Orientation of phosphine borane in 60 kV/cm and 60 GW/cm²

Treat phosphine borane (SMILES [BH3-][PH3+]) as a rigid symmetric top with B = 10.43 GHz. A static field of 60 kV/cm acts on its dipole of 4.07 D, and a nonresonant laser of 60 GW/cm², polarized along that field, acts on its polarizability anisotropy of 2.3 Å³ (B3LYP/def2-SVPD). The coupling is 0.5034 GHz per D·kV/cm and 0.3163 GHz per Å³·GW/cm². In units of B, rounded, with constants dropped and nuclear spin ignored,

H = J² − 11.8 cos θ − 4.19 cos²θ,

where θ is the angle between axis and field. The angular momentum J has projection M = 0 on the field and K = 1 on the axis. Bound the lowest energy E in this sector, and its ⟨cos θ⟩. All claims are about this model, not about experiment.

Bounds, including derived ones and the tabulated min U and max U, are rounded outwards (lower ones down, upper ones up). Slacks come from the printed numbers.

Put c = cos θ and write the state's θ dependence as (1 − c²)^(1/2)f(c). Then H takes f to −(1 − c²)f″ + 4cf′ + (2 − 11.8c − 4.19c²)f. Dropping the derivatives gives E ≥ −13.99, from c = 1. The field-free state f = 1 has ⟨c⟩ = 0 and ⟨c²⟩ = 0.2, so E ≤ 1.162.

For f = exp(∫W dc) the local energy is

U = 2 − 11.8c − 4.19c² + 4cW − (1 − c²)(W′ + W²),

and Barta's inequalities put E between its least and greatest values on [−1, 1]. The least is concave in W, so finding a good polynomial W is a convex problem.

W = 2.4 gives U = −3.76 − 2.2c + 1.57c², with minimum −4.5307 at c = 0.7.

W = 2.532 − 0.1476c gives U ≈ −4.26342 − 0.92455c + 1.46124c² − 0.74745c³ + 0.02179c⁴, with minima −4.4526 at c = 0.52 and −4.4524 at c = 1.

W = 2.5868 − 0.2746c + 0.0784c² gives U ≈ −4.416934 − 0.188929c + 0.647519c² − 0.907213c³ + 0.474869c⁴ − 0.043057c⁵ + 0.006147c⁶, with minima −4.43614 at c = 0.28 and −4.43616 at c = 0.79.

In the table, Ritz's upper bound uses a polynomial f of one degree more than W. Degree 25 gives E ≤ −4.43303000, which is 5.60 below the field-free state's energy. Slack is the distance from min U up to that bound, relative to 5.60. The moments are those of the dual optimum, an uncertified distribution on the lowest points of U.

degree of W | min U | slack | max U | Ritz | ⟨c⟩ | ⟨c²⟩ | time
0 | −4.531 | 1.7% | 0.1 | −2.8 | 0.668 | 0.446 | 30 ms
1 | −4.453 | 0.36% | −1.1 | −4.11 | 0.651 | 0.470 | 50 ms
2 | −4.4362 | 0.057% | −2.1 | −4.396 | 0.648 | 0.475 | 70 ms
3 | −4.43390 | 0.016% | −2.8 | −4.4304 | 0.648 | 0.476 | 100 ms
5 | −4.433096 | 0.0012% | −3.74 | −4.4330264 | 0.647 | 0.476 | 200 ms
7 | −4.4330369 | 0.00012% | −4.18 | −4.43303000 | 0.647 | 0.476 | 300 ms

The state of degree 25 has ⟨c⟩ = 0.647 and ⟨c²⟩ = 0.476. Altogether −4.4330369 ≤ E ≤ −4.43303000, or about −46.24 GHz for phosphine borane. Barta's lower bound is closer than Ritz's upper one at degree 0, 1, 2 and 3. The constant W = 11.8/4 would make U flat, and the bound exact, if the cos²θ coupling were W² ≈ 8.70 in place of 4.19.

E is concave in the coupling x = 11.8 of cos θ, with slope −⟨cos θ⟩. Lower bounds on either side (each from its own W), with the Ritz bound at x (rounded up), therefore enclose the slope. W of degree 0 gives E ≥ −2.58 at x = 8.8 and E ≥ −6.59 at 14.8, so (−2.58 + 4.43)/3 ≤ ⟨cos θ⟩ ≤ (−4.43 + 6.59)/3, or 0.61 ≤ ⟨cos θ⟩ ≤ 0.72. W of degree 1 gives E ≥ −3.808 at x = 10.8 and E ≥ −5.11 at 12.8, so (−3.808 + 4.433)/1 ≤ ⟨cos θ⟩ ≤ (−4.433 + 5.11)/1, or 0.625 ≤ ⟨cos θ⟩ ≤ 0.677. W of degree 7 gives E ≥ −4.41362 at x = 11.77 and E ≥ −4.452466 at 11.83, so (−4.41362 + 4.43303)/0.03 ≤ ⟨cos θ⟩ ≤ (−4.43303 + 4.452466)/0.03, or 0.64700 ≤ ⟨cos θ⟩ ≤ 0.64787. The mean dipole of phosphine borane along the field is between 2.6332 and 2.6369 D.

Gaps and ratios use the printed bounds unless stated. Intermediate decimals and uncertified values are each rounded from full precision. The final lower bound is the table's at degree 7.